Which operators carry a lower bound: 6 electrons in 5 orbitals of the molecule [AlH2][SH] with its H3–Al–S–H5 dihedral at 90°

The molecule AlH₃S (SMILES [AlH2][SH]), turned about its Al–S bond so that the dihedral H3–Al–S–H5 is 90° (from 91°). Bond lengths in Å: Al–S 2.18; Al–H3 1.54. We keep 6 electrons in 5 localized RHF/6-31G* orbitals, and freeze the other 26. Filled in the mean field: 1 = σ(Al–S), 2 = σ(Al–H3), 3 = p(S). Empty: 4 = σ*(Al–S), 5 = σ*(Al–H3).

Let a_p and b_p remove an up and a down electron from orbital p, and E_pq = a_p†a_q + b_p†b_q. Then H = Σ h_pq E_pq + ½ Σ (pq|rs) (E_pq E_rs − δ_qr E_ps) is defined by these rounded integrals, with h_pq = h_qp and (pq|rs) = (qp|rs) = (rs|pq). Any others are set to zero. That can drop small repulsion integrals, apart from their mean field, which we add to h. With that and the rounding, this H is only a model of the active space. Energies are in millihartree.
h11 = −2439, h22 = −1853, h33 = −1947, h44 = −1481, h55 = −1305, h12 = −44, h13 = −26, h14 = 119, h15 = 9, h23 = −25, h24 = −86, h25 = 12, h34 = −13, h35 = 26, h45 = −165
(11|11) = 567, (11|22) = 225, (11|33) = 408, (11|44) = 365, (11|55) = 258, (22|22) = 557, (22|33) = 176, (22|44) = 259, (22|55) = 465, (33|33) = 447, (33|44) = 289, (33|55) = 206, (44|44) = 306, (44|55) = 269, (55|55) = 430
(12|12) = 3, (13|13) = 44, (14|14) = 60, (15|15) = 11, (23|23) = 2, (24|24) = 16, (25|25) = 110, (34|34) = 11, (35|35) = 11, (45|45) = 25
(11|12) = 5, (11|14) = −56, (11|15) = −21, (11|23) = 9, (11|24) = 26, (11|25) = 30, (11|35) = −13, (11|45) = 40, (22|12) = −6, (22|13) = 14, (22|14) = 33, (22|15) = 30, (22|23) = −13, (22|25) = −105, (22|34) = 8, (22|35) = 24, (22|45) = −2, (33|14) = −67, (33|15) = −21, (33|23) = 7, (33|24) = 19, (33|25) = 18, (33|35) = −35, (33|45) = 30, (44|12) = 4, (44|14) = −7, (44|15) = −4, (44|23) = 3, (44|24) = 7, (44|25) = 23, (44|35) = −2, (44|45) = 13, (55|12) = −2, (55|13) = 10, (55|14) = 27, (55|15) = 23, (55|23) = −8, (55|24) = 7, (55|25) = −85, (55|34) = 4, (55|35) = 20, (55|45) = 2
(12|13) = 4, (12|14) = 5, (12|15) = 2, (12|23) = 2, (12|24) = 4, (12|25) = 11, (12|45) = 5, (13|15) = 5, (13|24) = 4, (13|34) = −11, (13|35) = −4, (13|45) = 13, (14|15) = 15, (14|25) = 5, (14|35) = 17, (14|45) = −7, (15|24) = 3, (15|25) = −5, (15|34) = 5, (15|35) = 6, (15|45) = 5, (23|24) = 3, (23|25) = 9, (23|45) = 3, (24|34) = 2, (24|45) = 15, (25|35) = −6, (25|45) = 10, (34|35) = 2, (34|45) = 2, (35|45) = −3

E₀ is the lowest energy of this finite-basis H for 6 electrons with total spin 0. ⟨H⟩ is linear in the moments γ_pq = ⟨E_pq⟩ and Γ(pq|rs) = ⟨E_pq E_rs⟩ − δ_qr γ_ps, the spin-free one- and two-electron reduced density matrices (RDMs). As H is real, we can take the state to be real, with γ_pq = γ_qp and Γ(pq|rs) = Γ(rs|pq) = Γ(qp|sr). Minimizing ⟨H⟩ over all values of the moments that meet a chosen set of necessary conditions is a semidefinite program, and gives a lower bound (the variational 2-RDM method, or bootstrap).

Our operators are the excitations E_pq, the triplet excitations M_pq = √6 b_p†a_q, the singlet pairs S_pq = b_q a_p + b_p a_q, the triplet pairs T_pq = √6 a_q a_p, the hole pairs S† and T†, and c_p = √2 a_p and c†. The square roots only clear fractions. Averaging a state over all directions of its spin leaves γ and Γ unchanged, so we always do so, for trial states too. Then γ and Γ determine the averages of our operators' products. Normal ordering gives
⟨E_pq†E_rs⟩ = δ_pr γ_qs + Γ(qp|rs)
⟨M_pq†M_rs⟩ = 3δ_pr γ_qs − Γ(qp|rs) − 2Γ(qs|rp)
⟨S_pq†S_rs⟩ = Γ(pr|qs) + Γ(ps|qr)
For holes, add 2δ_pq w_rs + 2δ_rs w_pq − δ_ps w_rq − δ_rq w_ps to each Γ(pq|rs), where w = δ − γ.

The N-representability conditions that we impose are:
- Sum rules, two for the number of electrons and one for the total spin: R = Σ γ_pp − 6, R_pq = Σ_r Γ(pq|rr) − 5γ_pq and V_pq = Σ_r Γ(pr|rq) + γ_pq are zero.
- Box bounds: 0 ≤ γ_pp ≤ 2, 0 ≤ Γ(pp|qq) ≤ 4, and any other γ is within ±1 and Γ within ±2.
- ⟨A†A⟩ ≥ 0 for each single operator A above.
- The square O†O has ⟨O†O⟩ ≥ 0 for every real combination O of the operators in a chosen basis, so that their moment matrix ⟨A†B⟩ is positive semidefinite. It has a block for each type of operator, and the constant 1 counts as type E. Complete blocks give the P (S, T), Q (S†, T†) and G (E, M) conditions.

This H is small enough to diagonalize, so we do that first. To make a trial state, we take the main kets of the exact lowest state, and optimize and round their amplitudes. This trial state, which we don't normalize, gives an upper bound. In its kets, pq creates the singlet pair a_p†b_q† + a_q†b_p†, and pp creates a_p†b_p†.
ψ = 1000|11 22 33⟩ − 92|11 33 55⟩ − 45|22 33 44⟩ − 12|22 33 45⟩ − 11|11 22 44⟩ − 10|11 33 44⟩ − 8|11 23 55⟩ − 8|14 22 35⟩ − 7|11 22 55⟩ − 6|12 33 55⟩ − 6|22 33 55⟩ + 5|11 22 35⟩ + 5|13 22 55⟩ + 4|11 24 33⟩ + 4|13 22 45⟩ + 4|33 44 55⟩ − 3|11 22 45⟩ − 3|11 33 45⟩ + 3|12 33 45⟩ + 2|11 23 44⟩ − 2|12 33 44⟩ + 2|13 22 44⟩ + 2|15 22 33⟩ + 2|22 35 44⟩ + |14 23 55⟩
Its energy is U ≈ −7783.624, and its correlation energy, counted from its first ket, is 14.6. The orbitals hold 1.99, 1.98, 2.00, 0.01 and 0.02 electrons. By the gap we mean U minus the lower bound, and by a gain or loss a rise or fall of the lower bound. We also use E₀ to judge our progress and decide when to stop.

We start with all 111 operators in the basis. The bound is then −7783.910, and the gap is 0.286. Adding the T1 and T2 conditions as well, ⟨O†O + OO†⟩ ≥ 0 for every cubic O, would leave 0.044. The question is which of our operators the bound needs, if we let the gap grow to a limit of about 2.5. Choices are made before rounding, and ties or very near ties are broken arbitrarily. Gains, losses and computed bounds follow from the rounded gaps, so a very small gain or loss shows as zero. Moments, matrix entries, weights and other diagnostics are each rounded from unrounded values, so they can disagree in the last digits, or show as zero when small. Numbers are computed in floating point unless they are called proved. Proved bounds are rounded outwards, and the windows between them come from the printed numbers, as do percentages. By the minimizer we mean the optimal moments, taken near their analytic centre if they aren't unique.

Leaving aside the smallest blocks:
block | operators | gap without it | gap with no other block
E | 26 | 2.315 | 18.72
M | 25 | 0.743 | 39.8
S | 15 | 0.559 | 1545
S† | 15 | 1.345 | 1315
T | 10 | 0.286 | 5299
T† | 10 | 0.691 | 5242

The dual solution is a certificate: it writes ⟨H⟩ as the bound plus nonnegative terms, such as weighted squares. A term's slack is its value in ψ, so the slacks add up to the gap and show where the bound, or ψ, falls short. In a tight certificate, an operator's square can therefore have a large weight only if the operator nearly annihilates ψ. A certificate's split into squares isn't unique, so squares that we quote in different places can come from different splits.

These are some of the certificate's main squares:
weight | operator | slack
257 | E14 + 0.33 E35 + 0.26 E15 − 0.55 + … | 0.031
204 | S22† − 0.4 S25† − 0.16 S23† + 0.09 S55† + … | 0.021
120 | M55 + 0.85 M44 + 0.82 M11 + 0.82 M33 + … | 0.014
79 | S11† + 0.2 S33† − 0.17 S14† + 0.12 S23† + … | 0.006
40 | M14 + 0.48 M35 + 0.29 M15 + 0.17 M25 + … | 0.012
40 | S55 − 0.52 S25 + 0.24 S44 + 0.1 S22 + … | 0.014
38 | E25 − 0.34 E15 − 0.27 E55 + 0.35 + … | 0.009
25 | E54 − 0.88 E55 + 0.88 E31 + 0.86 + … | 0.056
Since E14 puts an electron into the nearly full σ(Al–S), it nearly annihilates ψ, and its square averages to only 0.0052 there.
To see why S22† and S55† go together, note that S22†|11 33 55⟩ = S55†|11 22 33⟩. These kets have amplitudes −92 and 1000 in ψ, so they cancel in S22† + 0.092 S55†. Its square averages to 0.00048 in ψ, against 0.034 for S22† alone.
Since S11† puts an electron into the nearly full σ(Al–S), it nearly annihilates ψ, and its square averages to only 0.0094 there.

Losses from leaving out sum rules instead: the R_pp → 0.000; the other R_pq → 0.000; the spin rules → 0.033; all but R → 0.114.

We first remove the whole of blocks T, c and c†, which leaves a gap of 0.286. We then try removing each operator in turn, and drop E23, E33, M12, M13, M22, M31, S34, S35 and S45, which add little. That leaves a gap of 0.297. From here we remove one operator at a time. Removing an operator is like adding an infinite ε to its diagonal entry in the moment matrix. As ε grows, the bound falls at the rate Z, the operator's diagonal entry in the certificate's Gram matrix. But Z shrinks as other operators take over, at first over the range r = −Z/(dZ/dε). So Zr is a rough guide to the loss. It is usually too low, and far too low if the others can't take over fully. One extra solve gives Z and r for every operator, from the interior-point solver's Hessian on the central path at a barrier weight of gap/200. The first time, we try every removal by solving again. After that we try the four with the least Zr, five at random, and those that lost least when last tried. We take the one that loses least, and the tables show it with a random sample of the others that we tried.

Next we remove these, with the gap after each: E11 → 0.302; E44 → 0.306; S14 → 0.311; M54 → 0.317; S13 → 0.323; E13 → 0.330.

With 76 operators left, the gap is 0.330. We try 10 removals, and show 7.
operator | Z | r | Zr | loss
E32 | 7.1 | 0.00089 | 0.006 | 0.024
M11 | 78 | 0.0030 | 0.23 | 0.097
M45 | 0.20 | 0.039 | 0.008 | 0.012
S23 | 0.0057 | 1.1 | 0.006 | 0.008
S15† | 2.8 | 0.0027 | 0.008 | 0.185
S24† | 0.71 | 0.0086 | 0.006 | 0.009
T23† | 2.0 | 0.0030 | 0.006 | 0.023
We remove S23, which takes a singlet pair from σ(Al–H3) and p(S).

Next we remove these, with the gap after each: S24† → 0.347; S12 → 0.357.

With 73 operators left, the gap is 0.357. We try 12 removals, and show 6.
operator | Z | r | Zr | loss
E31 | 11 | 0.00093 | 0.010 | 0.018
E32 | 7.3 | 0.0010 | 0.007 | 0.028
M15 | 6.5 | 0.0059 | 0.038 | 0.087
M52 | 0.24 | 0.16 | 0.038 | 0.150
S15 | 0.84 | 0.010 | 0.008 | 0.011
T24† | 3.5 | 0.054 | 0.19 | 0.282
We remove S15, which takes a singlet pair from σ(Al–S) and σ*(Al–H3).

With 72 operators left, the gap is 0.368. We try 15 removals, and show 7.
operator | Z | r | Zr | loss
E12 | 4.3 | 0.0028 | 0.012 | 0.020
E34 | 60 | 0.0012 | 0.072 | 0.073
E42 | 0.012 | 1.3 | 0.016 | 0.026
S24 | 2.8 | 0.0033 | 0.009 | 0.011
S33† | 79 | 0.0048 | 0.38 | 88.0
T12† | 2.1 | 0.0075 | 0.016 | 0.039
T23† | 2.5 | 0.0036 | 0.009 | 0.035
We remove S24, which takes a singlet pair from σ(Al–H3) and σ*(Al–S).
The new minimizer has Γ(24|54) = −0.0007 (0.0000 in ψ; coefficient 30 in ⟨H⟩, counting every term with this moment) and Γ(24|52) = −0.0009 (−0.0015 in ψ; coefficient 0 in ⟨H⟩). For A = S25, B = S44, C = S24 and D = S11,
⟨A†A⟩ = Γ(22|55) + Γ(25|52) = 0.00129
⟨A†B⟩ = 2Γ(24|54) = −0.00140, ⟨B†B⟩ = 2Γ(44|44) = 0.01132
⟨A†C⟩ = Γ(22|45) + Γ(24|52) = 0.00162, ⟨B†C⟩ = 2Γ(24|44) = 0.00035, ⟨C†C⟩ = Γ(22|44) + Γ(24|42) = 0.0040
⟨A†D⟩ = 2Γ(12|15) = 0.0004, ⟨B†D⟩ = 2Γ(14|14) = −0.1862, ⟨C†D⟩ = 2Γ(12|14) = −0.0001, ⟨D†D⟩ = 2Γ(11|11) = 3.99
So O = A + 0.5B − 0.4C + 0.025D has ⟨O†O⟩ = −0.00022, against 0.0012 in ψ.

Next we remove M45, which leaves a gap of 0.392.

With 70 operators left, the gap is 0.392. We try 14 removals, and show 7.
operator | Z | r | Zr | loss
E12 | 4.5 | 0.0029 | 0.013 | 0.023
E42 | 0.012 | 1.3 | 0.016 | 0.026
E45 | 1.6 | 0.011 | 0.018 | 0.279
M24 | 2.4 | 0.0081 | 0.019 | 0.123
M51 | 0.015 | 2.7 | 0.041 | 0.089
S33 | 0.0071 | 2.4 | 0.017 | 0.026
T23† | 2.4 | 0.0041 | 0.010 | 0.038
We remove E12, which moves an electron from σ(Al–H3) to σ(Al–S).

Next we remove E21, which leaves a gap of 0.433.

With 68 operators left, the gap is 0.433. We try 12 removals, and show 8.
operator | Z | r | Zr | loss
E34 | 55 | 0.0016 | 0.088 | 0.157
E42 | 0.014 | 1.3 | 0.018 | 0.030
E45 | 0.76 | 0.013 | 0.010 | 0.297
M35 | 11 | 0.0033 | 0.036 | 0.079
S33 | 0.0071 | 2.4 | 0.017 | 0.027
S15† | 4.5 | 0.0035 | 0.016 | 1.013
S25† | 50 | 0.00037 | 0.019 | 0.032
T23† | 2.6 | 0.0030 | 0.008 | 0.361
We remove S33, which takes a singlet pair from p(S).

With 67 operators left, the gap is 0.460. We try 12 removals, and show 5.
operator | Z | r | Zr | loss
E32 | 11 | 0.0018 | 0.020 | 0.064
E45 | 0.67 | 0.016 | 0.011 | 0.294
M44 | 88 | 0.0040 | 0.35 | 0.152
S25† | 45 | 0.00036 | 0.016 | 0.026
T23† | 2.5 | 0.0032 | 0.008 | 0.363
We remove S25†, which puts a singlet pair into σ(Al–H3) and σ*(Al–H3).
The new minimizer has Γ(12|15) = −0.0023 (0.0001 in ψ; coefficient 4 in ⟨H⟩). For A = S25†, B = S11† and C = S44†,
⟨A†A⟩ = 2 − γ22 − γ55 + Γ(22|55) + Γ(25|52) = 0
⟨A†B⟩ = 2Γ(12|15) = −0.0045, ⟨B†B⟩ = 4 − 4γ11 + 2Γ(11|11) = 0.011
⟨A†C⟩ = 2Γ(24|54) = 0.00, ⟨B†C⟩ = 2Γ(14|14) = −0.19, ⟨C†C⟩ = 4 − 4γ44 + 2Γ(44|44) = 3.99
So O = A + 0.8B + 0.04C has ⟨O†O⟩ = −0.0059, against 0.0015 in ψ.

Next we remove these, with the gap after each: E42 → 0.517; S34† → 0.553; S35† → 0.591.

With 63 operators left, the gap is 0.591. We try 11 removals, and show 7.
operator | Z | r | Zr | loss
E31 | 7.8 | 0.0018 | 0.014 | 20.03
E43 | 0.021 | 1.2 | 0.025 | 0.049
E45 | 0.92 | 0.010 | 0.009 | 0.560
M33 | 76 | 0.0037 | 0.28 | 0.365
M43 | 0.011 | 3.4 | 0.037 | 0.068
S14† | 15 | 0.0031 | 0.047 | 3.76
S23† | 6.3 | 0.0019 | 0.012 | 17.41
We remove E43, which moves an electron from p(S) to σ*(Al–S).
The new minimizer has Γ(34|43) = −0.0062 (−0.0051 in ψ; coefficient 11 in ⟨H⟩) and Γ(23|34) = −0.0068 (−0.0078 in ψ; coefficient 0 in ⟨H⟩). For A = E34, B = E32, C = E24 and D = E43,
⟨A†A⟩ = γ44 + Γ(34|43) = 0.00076
⟨A†B⟩ = γ24 + Γ(23|34) = 0.00063, ⟨B†B⟩ = γ22 + Γ(23|32) = 0.0014
⟨A†C⟩ = Γ(24|43) = −0.00043, ⟨B†C⟩ = Γ(23|24) = 0.0008, ⟨C†C⟩ = γ44 + Γ(24|42) = 0.0031
⟨A†D⟩ = Γ(34|34) = −0.036, ⟨B†D⟩ = Γ(23|43) = 0.000, ⟨C†D⟩ = Γ(24|34) = −0.014, ⟨D†D⟩ = γ33 + Γ(34|43) = 1.99
So O = A − 0.5B + 0.3C + 0.02D has ⟨O†O⟩ = −0.00055, against 0.00054 in ψ.

Next we remove these, with the gap after each: M53 → 0.685; E32 → 0.729; M42 → 0.779.

With 59 operators left, the gap is 0.779. We try 12 removals, and show 7.
operator | Z | r | Zr | loss
E31 | 5.8 | 0.0023 | 0.013 | 20.02
M34 | 11 | 0.0048 | 0.053 | 0.057
M35 | 15 | 0.011 | 0.17 | 0.514
M43 | 0.0089 | 3.0 | 0.027 | 0.046
S25 | 16 | 0.0013 | 0.021 | 0.180
S33† | 82 | 0.010 | 0.82 | 133.2
T12† | 2.8 | 0.0092 | 0.026 | 0.061
We remove M43, which moves an electron from p(S) to σ*(Al–S) and flips its spin.

Next we remove M34, which leaves a gap of 0.876.

With 57 operators left, the gap is 0.876. We try 10 removals, and show 6.
operator | Z | r | Zr | loss
1 | 287 | 0.0013 | 0.37 | 0.946
E31 | 4.9 | 0.0037 | 0.018 | 20.01
E45 | 1.5 | 0.013 | 0.020 | 8.45
M23 | 1.7 | 0.030 | 0.051 | 0.088
M51 | 0.012 | 3.3 | 0.040 | 0.065
T12† | 3.0 | 0.010 | 0.030 | 0.068
We remove M51, which moves an electron from σ(Al–S) to σ*(Al–H3) and flips its spin.

Next we remove these, with the gap after each: T12† → 1.026; M23 → 1.139; S11 → 1.268; S22 → 1.400.

With 52 operators left, the gap is 1.400. We try 9 removals, and show 7.
operator | Z | r | Zr | loss
E22 | 100 | 0.011 | 1.1 | 47.4
E54 | 18 | 0.014 | 0.25 | 2.81
S25 | 8.7 | 0.0050 | 0.044 | 0.039
S44 | 3.0 | 0.013 | 0.039 | 0.039
S55 | 0.52 | 0.024 | 0.012 | 0.009
S14† | 6.9 | 0.0032 | 0.022 | 76.0
T45† | 0.019 | 5.6 | 0.11 | 0.184
We remove S55, which takes a singlet pair from σ*(Al–H3).
The new minimizer has Γ(45|45) = −0.007 (0.003 in ψ; coefficient 25 in ⟨H⟩) and Γ(24|54) = −0.0022 (0.0000 in ψ; coefficient 30 in ⟨H⟩). For A = S25, B = S44 and C = S55,
⟨A†A⟩ = Γ(22|55) + Γ(25|52) = 0.0021
⟨A†B⟩ = 2Γ(24|54) = −0.0044, ⟨B†B⟩ = 2Γ(44|44) = 0.0093
⟨A†C⟩ = 2Γ(25|55) = 0.0003, ⟨B†C⟩ = 2Γ(45|45) = −0.0141, ⟨C†C⟩ = 2Γ(55|55) = 0.033
So O = A + 0.8B + 0.3C has ⟨O†O⟩ = −0.0026, against 0.013 in ψ.

With 51 operators left, the gap is 1.409. We try 9 removals, and show 6.
operator | Z | r | Zr | loss
M41 | 0.10 | 2.3 | 0.23 | 0.378
S25 | 8.3 | 0.0042 | 0.035 | 0.030
S44 | 2.1 | 0.017 | 0.036 | 0.030
S15† | 8.4 | 0.0054 | 0.045 | 2.36
T14† | 174 | 0.016 | 2.8 | 16.81
T45† | 0.019 | 5.5 | 0.10 | 0.179
We remove S25, which takes a singlet pair from σ(Al–H3) and σ*(Al–H3).
The new minimizer has Γ(24|54) = −0.0064 (0.000 in ψ; coefficient 30 in ⟨H⟩), Γ(22|55) = 0.003, Γ(25|52) = −0.001 and Γ(44|44) = 0.005. For O = S25 + 0.7 S44,
⟨O†O⟩ = [Γ(22|55) + Γ(25|52)] + 0.98Γ(44|44) + 2.8Γ(24|54) = 0.0020 + 0.0049 − 0.0179 = −0.0110, against 0.0057 in ψ.

Next we remove these, with the gap after each: S44 → 1.439; T45† → 1.614; T25† → 1.889.

With 47 operators left, the gap is 1.889. We try 11 removals, and show 7.
operator | Z | r | Zr | loss
E15 | 26 | 0.0059 | 0.15 | 23.08
E51 | 0.13 | 1.3 | 0.17 | 0.291
E54 | 20 | 0.012 | 0.24 | 46.9
M35 | 9.5 | 0.028 | 0.27 | 146.5
M44 | 66 | 0.010 | 0.66 | 0.307
M52 | 0.15 | 0.56 | 0.084 | 0.168
S15† | 15 | 0.0048 | 0.072 | 2.42
We remove M52, which moves an electron from σ(Al–H3) to σ*(Al–H3) and flips its spin.
The new minimizer has Γ(23|25) = −0.004 (0.001 in ψ; coefficient 18 in ⟨H⟩) and Γ(22|35) = 0.07 (0.02 in ψ; coefficient 48 in ⟨H⟩). For A = M25, B = M32 and C = M52,
⟨A†A⟩ = 3γ55 − 2Γ(22|55) − Γ(25|52) = 0.058
⟨A†B⟩ = −3Γ(23|25) = 0.012, ⟨B†B⟩ = 3γ22 − 2Γ(22|33) − Γ(23|32) = 0.006
⟨A†C⟩ = −3Γ(25|25) = 0.57, ⟨B†C⟩ = −2Γ(22|35) − Γ(23|52) = −0.11, ⟨C†C⟩ = 3γ22 − 2Γ(22|55) − Γ(25|52) = 5.93
So O = A − B − 0.1C has ⟨O†O⟩ = −0.037, against 0.0035 in ψ.

With 46 operators left, the gap is 2.057. We try 18 removals, and show 5.
operator | Z | r | Zr | loss
E35 | 46 | 0.012 | 0.55 | 61.3
E51 | 0.16 | 1.4 | 0.22 | 0.381
E53 | 0.40 | 2.2 | 0.88 | 1.56
M11 | 98 | 0.015 | 1.5 | 0.837
M32 | 14 | 0.017 | 0.24 | 48.2
We remove E51, which moves an electron from σ(Al–S) to σ*(Al–H3).
The new minimizer has γ45 = 0.0051 (0.0020 in ψ; coefficient −330 in ⟨H⟩) and Γ(15|24) = −0.08 (−0.01 in ψ; coefficient 6 in ⟨H⟩). For A = E25, B = E24, C = E52 and D = E51,
⟨A†A⟩ = γ55 + Γ(25|52) = 0.0204
⟨A†B⟩ = γ45 + Γ(24|52) = 0.0035, ⟨B†B⟩ = γ44 + Γ(24|42) = 0.0070
⟨A†C⟩ = Γ(25|25) = −0.1928, ⟨B†C⟩ = Γ(24|25) = −0.007, ⟨C†C⟩ = γ22 + Γ(25|52) = 1.98
⟨A†D⟩ = Γ(15|25) = 0.025, ⟨B†D⟩ = Γ(15|24) = −0.076, ⟨C†D⟩ = γ12 + Γ(15|52) = 0.00, ⟨D†D⟩ = γ11 + Γ(15|51) = 1.97
So O = A − 0.7B + 0.1C − 0.04D has ⟨O†O⟩ = −0.0020, against 0.0025 in ψ.

Every removal that we try now would take the gap past our limit, so we stop. A check of all the removals shows that the cheapest, of M41, would raise it to 2.761. We end with these 45 operators, for which the bound is −7786.062 and the gap is 2.438:
Block E: all but E11, E12, E13, E21, E23, E32, E33, E42, E43, E44 and E51
Block M: M11, M14, M15, M21, M24, M25, M32, M33, M35, M41, M44, M55
Block S†: all but S24†, S25†, S34† and S35†
Block T†: all but T12†, T25† and T45†

Losses don't add. Two operators that can stand in for each other lose more together than the sum, and two that need each other lose less. We try a random 40 of the 641 pairs that share an orbital or a block. These are the three that lose most relative to the sum, the two that lose least, and two more at random:
A | B | without A | without B | without both
1 | E52 | 67.6 | 3.96 | 72.7
E25 | S55† | 26.06 | 31.1 | 247.7
E54 | T34† | 47.4 | 5.40 | 96.6
M11 | M15 | 1.07 | 28.0 | 29.3
M11 | S12† | 1.07 | 2.34 | 48.2
M14 | M21 | 21.35 | 28.6 | 30.1
T24† | T35† | 12.46 | 18.41 | 18.75

The sum-of-squares certificate for the conditions that we chose, rounded to rational numbers and verified in exact arithmetic, proves E₀ ≥ −7786.063. These are some of its main squares:
weight | operator | slack
228 | E25 − 0.38 E22 − 0.37 E55 + 0.76 + … | 0.11
200 | E14 + 0.27 E35 + 0.27 E22 − 0.54 + … | 0.24
160 | S22† − 0.13 S12† + 0.1 S55† + 0.07 S13† + … | 0.18
148 | S11† + 0.16 S12† − 0.12 S14† − 0.08 S15† + … | 0.17
124 | M11 + 0.7 M44 + 0.69 M33 + 0.51 M55 + … | 0.25
92 | E55 + 0.99 E22 + 0.22 E45 − 1.97 + … | 0.23
The sum E22 + E55 counts the electrons in σ(Al–H3) and σ*(Al–H3) together, and that number fluctuates much less than its parts: its variance is 0.0020 in ψ, against 0.034 for E22 alone.

With the trial state, we have proved −7786.063 ≤ E₀ ≤ −7783.624, a window of 2.439, or 17% of ψ's correlation energy. Our earlier diagonalization gave E₀ ≈ −7783.668, so the lower bound is off by 2.395 and the upper by 0.044.